Relaxation rate of the Fredrickson–Andersen chain with a softened constraint

In equilibrium the sites of an infinite chain independently hold 0 or 1, with probabilities 9/25 and 16/25. Site i is redrawn at rate 1 if at least one of the sets {i − 1} and {i + 1} holds only 1's, and at rate 1/100 otherwise. Bound the generator's gap Δ.

All bounds are rounded outwards (lower ones down, upper ones up). The percentage width comes from the printed bounds, as does the percentage after “at least”, which is rounded down.

Minus the generator is H = Σhᵢ, where hᵢ = g(1 − average over site i), and the rate g depends on the context, which is written with a dot for that site. Comparison with independent sites gives Δ ≥ 1/100.

On 2 free sites (in parentheses) between fixed ones, the nonzero blocks of H are
0(00,01,10,11)0: [[32,−16,−16,0], [−9,1609,0,−1600], [−9,0,1609,−1600], [0,−900,−900,1800]]/2500, characteristic polynomial x(2500x − 1609)(2500x² − 3441x + 50), eigenvalues 0, 0.0147, 0.644, 1.36
0(00,01,10,11)1 (and 1 more with this spectrum): [[1616,−1600,−16,0], [−900,2500,0,−1600], [−9,0,1609,−1600], [0,−900,−900,1800]]/2500, characteristic polynomial x(x − 1)(2500x² − 5025x + 1634), eigenvalues 0, 0.408, 1, 1.60
1(00,01,10,11)1: [[32,−16,−16,0], [−9,25,0,−16], [−9,0,25,−16], [0,−9,−9,18]]/25, eigenvalues 0, 1 (×2), 2

On 3 free sites, the slowest blocks of H are
0(000,001,010,011,100,101,110,111)0: [[48,−16,−16,0,−16,0,0,0], [−9,1625,0,−1600,0,−16,0,0], [−9,0,3209,−1600,0,0,−1600,0], [0,−900,−900,3400,0,0,0,−1600], [−9,0,0,0,1625,−16,−1600,0], [0,−9,0,0,−9,1618,0,−1600], [0,0,−900,0,−900,0,3400,−1600], [0,0,0,−900,0,−900,−900,2700]]/2500, eigenvalues 0, 0.0201, 0.408, 0.459, 0.872, …
0(000,001,010,011,100,101,110,111)1 (and 1 more with this spectrum): [[1632,−1600,−16,0,−16,0,0,0], [−900,2516,0,−1600,0,−16,0,0], [−9,0,3209,−1600,0,0,−1600,0], [0,−900,−900,3400,0,0,0,−1600], [−9,0,0,0,3209,−1600,−1600,0], [0,−9,0,0,−900,2509,0,−1600], [0,0,−900,0,−900,0,3400,−1600], [0,0,0,−900,0,−900,−900,2700]]/2500, eigenvalues 0, 0.276, 0.724, 1, 1.25, …

A short certificate, checked exactly, is M = 0.5{h₁,h₂} + 0.5{h₂,h₃} + {h₁,h₃} + ΣᵢΣ_P aᵢ(P) g(P) Pᵢ ≥ 0, where h = Σg(P) P, with one projector P for each context:
context | g | a₁, a₂, a₃ | g − Σa
0·0 | 1/100 | −0.05, 0.05, −0.019 | 0.029
0·1 | 1 | 0.278, 0.49, 0.203 | 0.029
1·0 | 1 | 0.2, 0.5, 0.271 | 0.029
1·1 | 1 | 0.18, 0.6, 0.191 | 0.029
The anticommutators have total weight 1 at each distance up to 2, as in H², and farther terms commute and have products ≥ 0. So the translates of M add up to at most H² − 0.029H, and Δ ≥ 0.029.

Upper bounds. A test function Σₓe^(ikx)uₓ gives Δ ≤ f/S, its Dirichlet form over its variance, per site. Below, [w] is 1 where the string w occurs and 0 elsewhere. For u = [000000] at k = 0, f sums probability × rate × |change|² over one direction of each move that contributes: 00000(1→0)00000 0.00002340 × 9/2500 × 36; 00000(1→0)00001 0.00004160 × 9/2500 × 25; 00000(1→0)0001 0.0001156 × 9/2500 × 16; 00000(1→0)001 0.0003210 × 9/2500 × 9; 00000(1→0)01 0.0008916 × 9/2500 × 4; 00000(1→0)1 0.002477 × 9/25 × 1; 10000(1→0)00000 0.00004160 × 9/2500 × 25; 10000(1→0)00001 0.00007395 × 9/2500 × 16; 10000(1→0)0001 0.0002054 × 9/2500 × 9; 10000(1→0)001 0.0005706 × 9/2500 × 4; 10000(1→0)01 0.001585 × 9/2500 × 1; 1000(1→0)00000 0.0001156 × 9/2500 × 16; 1000(1→0)00001 0.0002054 × 9/2500 × 9; 1000(1→0)0001 0.0005706 × 9/2500 × 4; 1000(1→0)001 0.001585 × 9/2500 × 1; 100(1→0)00000 0.0003210 × 9/2500 × 9; 100(1→0)00001 0.0005706 × 9/2500 × 4; 100(1→0)0001 0.001585 × 9/2500 × 1; 10(1→0)00000 0.0008916 × 9/2500 × 4; 10(1→0)00001 0.001585 × 9/2500 × 1; 1(1→0)00000 0.002477 × 9/25 × 1. S is the Fourier sum of the covariances at all distances, and both come from unrounded values. The best few distinct bounds from each length of string, with k the best multiple of π/2 or π/3 for each u:
u | mean | covariance at distance 0, 1, … | k | S | f | Δ ≤
[0] | 9/25 | 144/625 | 0 | 144/625 | 0.2008 | 0.872
[00] | 81/625 | 0.113, 0.0299 | 0 | 0.1725 | 0.1074 | 0.623
[01] | 144/625 | 0.177, −0.0531 | π | 0.283 | 0.307 | 1.09
[000] | 729/15625 | 0.0445, 0.0146, 0.00387 | 0 | 0.08146 | 0.03924 | 0.482
[101] | 0.147 | 0.126, −0.0217, 0.0122 | π | 0.19366 | 0.16295 | 0.842
[0000] | 0.0168 | 0.0165, 0.00576, 0.00189, 0.000502 | 0 | 0.032835 | 0.014350 | 0.438
[00000] | 0.00605 | 0.00601, 0.00214, 0.000747, 0.000246, … | 0 | 0.01241 | 0.005247 | 0.423
[000000] | 0.00218 | 0.00217, 0.000779, 0.000277, 0.0000968, … | 0 | 0.004559 | 0.001919 | 0.421
Optimizing u on 2, 3, 7, 9 sites (2, 4, 64, 256 parameters, 0.6 s) gives Δ ≤ 0.621, 0.423, 0.281, 0.265 at k = 0.

Lower bounds. Let εₘ be the least nonzero level of m consecutive terms with the worst fixed boundary. Terms more than 1 apart commute, so their products are ≥ 0, and ‖h‖ ≤ 1. Squaring the block and adding its translates, as Knabe did, then gives Δ ≥ (mεₘ − 1)/(m − 1), which no length below makes positive. More flexibly, a semidefinite program makes Σᵢⱼhᵢhⱼ/(m − |i − j|) − γΣhᵢ/m + Y⊗1 − 1⊗Y ≥ 0 on the block, where Y acts on the excited states of m − 1 terms, within each class of strings that they connect. Over all translates Y cancels and only distant products are missing, so H² ≥ γH and Δ ≥ γ.
m | largest matrix | εₘ ≥ | that boundary | unknowns in Y | γ | seconds
2 | 4 | 0.0146 | 0…0 | 4 | fails (≈ −0.14) | 0.01
3 | 8 | 0.0200 | 0…0 | 24 | 0.0306 | 0.03
4 | 16 | 0.0258 | 0…0 | 112 | 0.0440 | 0.05
5 | 32 | 0.0319 | 0…0 | 480 | 0.0570 | 0.2
6 | 64 | 0.0381 | 0…0 | 1984 | 0.0698 | 3
7 | 128 | 0.0444 | 0…0 | 8064 | 0.0826 | 116
8 | 256 | 0.0507 | 0…0 | – | not run | 0.1

What mattered at m = 6. Each version of that inequality is limited by a worst block state (uncertified), whose products at distance 0, 1, … add up to about the best γ, in units of its energy. With Y = 0 it has 8, 18, 24, 24, 18, 8% of its energy on successive terms (averaged over degenerate states), whereas Y forces equal shares.
version | % of its energy in the leading contexts | products by distance | γ
Y = 0 | 0·1: 42, 1·0: 42, 0·0: 11, 1·1: 4 (100% in all before rounding) | 0.8919, −0.9179, 0.0595, 0.0120, 0.0062, 0.0027 | 0.0544
no products beyond distance 1 | 0·0: 88, 0·1: 5, 1·0: 5, 1·1: 2 | 0.1296, −0.1139 | 0.0156
full | 0·0: 99, the rest: 1 | 0.0179, ≈0, 0.0133, 0.0130, 0.0129, 0.0128 | 0.0698

So 0.0826 ≤ Δ ≤ 0.265, a width of 69% of the upper bound. The level ε₈ ≤ 0.0508, with 12, 12, 13, 13, 13, 13, 12, 12% of its energy on successive terms, lies at least 38% below Δ: the ends put it inside the bulk gap.